Second-order bounds on the C7–C8 π bond order in all-trans-dodecahexaene

All-trans-dodecahexaene, C₁₂H₁₄, has the SMILES C=C/C=C/C=C/C=C/C=C/C=C, whose order numbers its heavy atoms. It is held planar, with these (y, z) in Å and their images under (y, z) → (−y, −z): C1 (−0.25, 6.78), C2 (0.38, 5.59), C3 (−0.29, 4.31), C4 (0.35, 3.11), C5 (−0.31, 1.84), C6 (0.33, 0.64), H on C1 (−1.34, 6.85), H on C1 (0.29, 7.72). The other hydrogens lie on the outer bisectors, with C–H = 1.09 Å. Ĥ is the Coulomb Hamiltonian of 8 of its 12 valence π electrons (78 electrons in all are frozen) in 8 orbitals: π₃² π₄² π₅² π₆² of Hartree–Fock (RHF) in 6-31G, and the lowest 4 of the 6 virtual π combinations closest to the STO-3G space. Its rounded integrals define a finite-basis problem, not the continuum one. Energies are in Eh, with totals counted from E(RHF) = −462.303 Eh. The Fock levels are π₃ −0.424 (15% each on C11 and C2), π₄ −0.375 (14% each on C1 and C12), π₅ −0.311 (15% each on C1 and C12), π₆ −0.245 (13% each on C5 and C8), π₇ 0.116 (13% each on C5 and C8), π₈ 0.197 (14% each on C4 and C9), π₉ 0.280 and π₁₀ 0.349 (15% each on C11 and C2). Percentages are uncertified weights of orbitals on atoms and, below, of vectors in excitations i → a of the RHF determinant (only the largest are listed).

ψ is the lowest of 900 ¹Ag states (in C₂h), and A is the C7–C8 π bond order, ½(u†v + v†u) summed over spin, for their atomic p_x orbitals u and v, averaged over its C₂h images. Operators are projected on these states. Atomic orbitals are the valence STO-3G functions, projected on all valence π orbitals, inactive ones included, and Löwdin-orthogonalized. Enclose ⟨A⟩ in ψ with a width quadratic in the error of the trial states φ: the normalized Møller–Plesset wavefunctions through a given order. A sharp floor under the second level may be used. Bounds are rounded outwards. Widths are taken from the printed bounds; other table entries, intermediate steps and diagnostics use unrounded values.

As exceptions, shares of the width and ratios quoted in the text come from the printed numbers. The bound s on the sine of φ's angle to ψ is rounded up.

The one-electron matrix of A has the rounded eigenvalues −0.22, −0.105, 0 (×4), 0.1, 0.217, and the frozen electrons add 0.345. Filling the unrounded ones from either end with 4 pairs gives A₋ = −0.31 ≤ A ≤ A₊ = 0.98. The second ¹Ag level (28% π₆² → π₇²), rounded down, is β = 0.174. A verified Cholesky factorization of Ĥ − β plus a rank-one term proves that only ψ lies below it (this step needs the whole matrix, and is not timed below). Let E and a be the means in φ, r = (Ĥ − E)φ, σ = ‖r‖ and f = (A − a)φ. By Temple and Eckart, the sine of φ's angle to ψ is at most s = σ/√(σ² + (β − E)²).

For x ⊥ φ, subtracting [Ĥ, |x⟩⟨φ| − |φ⟩⟨x|] from A leaves ⟨A⟩ unchanged since ψ is an eigenstate (the hypervirial theorem). In φ, the mean becomes a′ = a − 2⟨r, x⟩ and the spread ρ = ‖f − Kx‖, where K is Ĥ − E projected off φ. Splitting ψ along and across φ then puts ⟨A⟩ between a′ ∓ 2sρ + s²(A∓ − a′ ∓ 2σ‖x‖), and solving Kx ≈ f removes the term linear in s.

Order 6 has E = −0.0692 and σ = 0.006672, so s = 0.006672/√(0.006672² + 0.2432²) ≈ 0.0275. It has a = 0.81939, ‖f‖ = 0.2274 and ⟨r, f⟩ = 0.000356. On f, K has mean 0.40650 and root mean square 0.44234, so the best multiple is x = (0.40650/0.44234²) f = 2.08 f, with ρ = 0.2274×√(1 − (0.40650/0.44234)²) ≈ 0.0897. With x minimizing ρ among m vectors f, Kf, …:
m | ms | ρ | ‖x‖ | a′ | 2sρ | lower | upper
0 | – | 0.227 | 0 | 0.81939 | 0.0125 | 0.806 | 0.832
1 | 2 | 0.0897 | 0.472 | 0.81791 | 0.00492 | 0.812 | 0.823
2 | 5 | 0.0410 | 0.613 | 0.81724 | 0.00225 | 0.8141 | 0.8197
4 | 9 | 0.0119 | 0.676 | 0.81677 | 0.000651 | 0.8152 | 0.8176
8 | 13 | 0.00126 | 0.687 | 0.81663 | 6.89×10⁻⁵ | 0.8157 | 0.8169
16 | 19 | 5.02×10⁻⁶ | 0.687 | 0.81662 | 2.75×10⁻⁷ | 0.81576 | 0.81675

At m = 8 the bounds are 0.81663 − 6.89×10⁻⁵ − 0.000752×(1.127 + 0.0092) and 0.81663 + 6.89×10⁻⁵ + 0.000752×(0.163 + 0.0092). The two terms in ρ are then 11% of the width, against 96% at m = 0. The last x is 18% π₅ → π₇, 16% π₆ → π₈ and 16% π₆² → π₇², and its largest contributions to a′ − a are −0.00056 (π₆² → π₇²), −0.00023 (π₅ π₆ → π₇ π₈) and −0.00016 (π₄ π₅ π₆² → π₇² π₈ π₉).

Diagonalization gives 0.81653, from which these errors are counted. Each row uses the first m within 15% of its best width (before clipping to A's range), and the last column divides its width by 0.0470, the distance from RHF's 0.8635 to the uncertified true 0.8165 (A₋ or A₊ marks a bound no better than that):
φ | dimension | σ | s | error of a | of the last a′ | width at m = 0 | m used | lower | upper | relative width
RHF | 1 | 0.208 | 0.767 | 0.047 | 0.025 | 1.1 | 1 | −0.1 | A₊ | 23
order 1 | 81 | 0.0925 | 0.377 | 0.037 | 0.0080 | 0.44 | 4 | 0.63 | 0.88 | 5.3
order 2 | 611 | 0.0502 | 0.206 | 0.023 | 0.0033 | 0.24 | 8 | 0.768 | 0.831 | 1.3
order 3 | 891 | 0.0297 | 0.122 | 0.014 | 0.0013 | 0.13 | 8 | 0.800 | 0.822 | 0.47
order 4 | 900 | 0.0179 | 0.0738 | 0.0083 | 0.00054 | 0.074 | 8 | 0.8106 | 0.8184 | 0.17
order 6 | 900 | 0.00667 | 0.0275 | 0.0029 | 8.3×10⁻⁵ | 0.026 | 8 | 0.8157 | 0.8169 | 0.026
order 8 | 900 | 0.00248 | 0.0102 | 0.00092 | 1.2×10⁻⁵ | 0.0096 | 16 | 0.81642 | 0.81657 | 0.0032

From order 1 to order 8, s falls 37-fold, the plain width 46-fold and the corrected one 1700-fold. The RHF value, 0.863488, is first excluded by order 2, and order 8 proves that correlation in this space lowers ⟨A⟩ by 0.04691 to 0.04707. Of the uncertified shift, −0.0470, changes of occupation (chiefly π₄ −0.047, π₅ −0.070, π₆ −0.099, π₇ +0.103 and π₈ +0.069) supply −0.0344. The other −0.0126 is off-diagonal, A_pq times the density matrix, with its largest terms from π₄–π₈ (2×0.0494×(−0.0327) ≈ −0.0032), π₅–π₇ (2×0.0474×(−0.0335) ≈ −0.0032) and π₅–π₉ (2×0.0484×(−0.0299) ≈ −0.0029).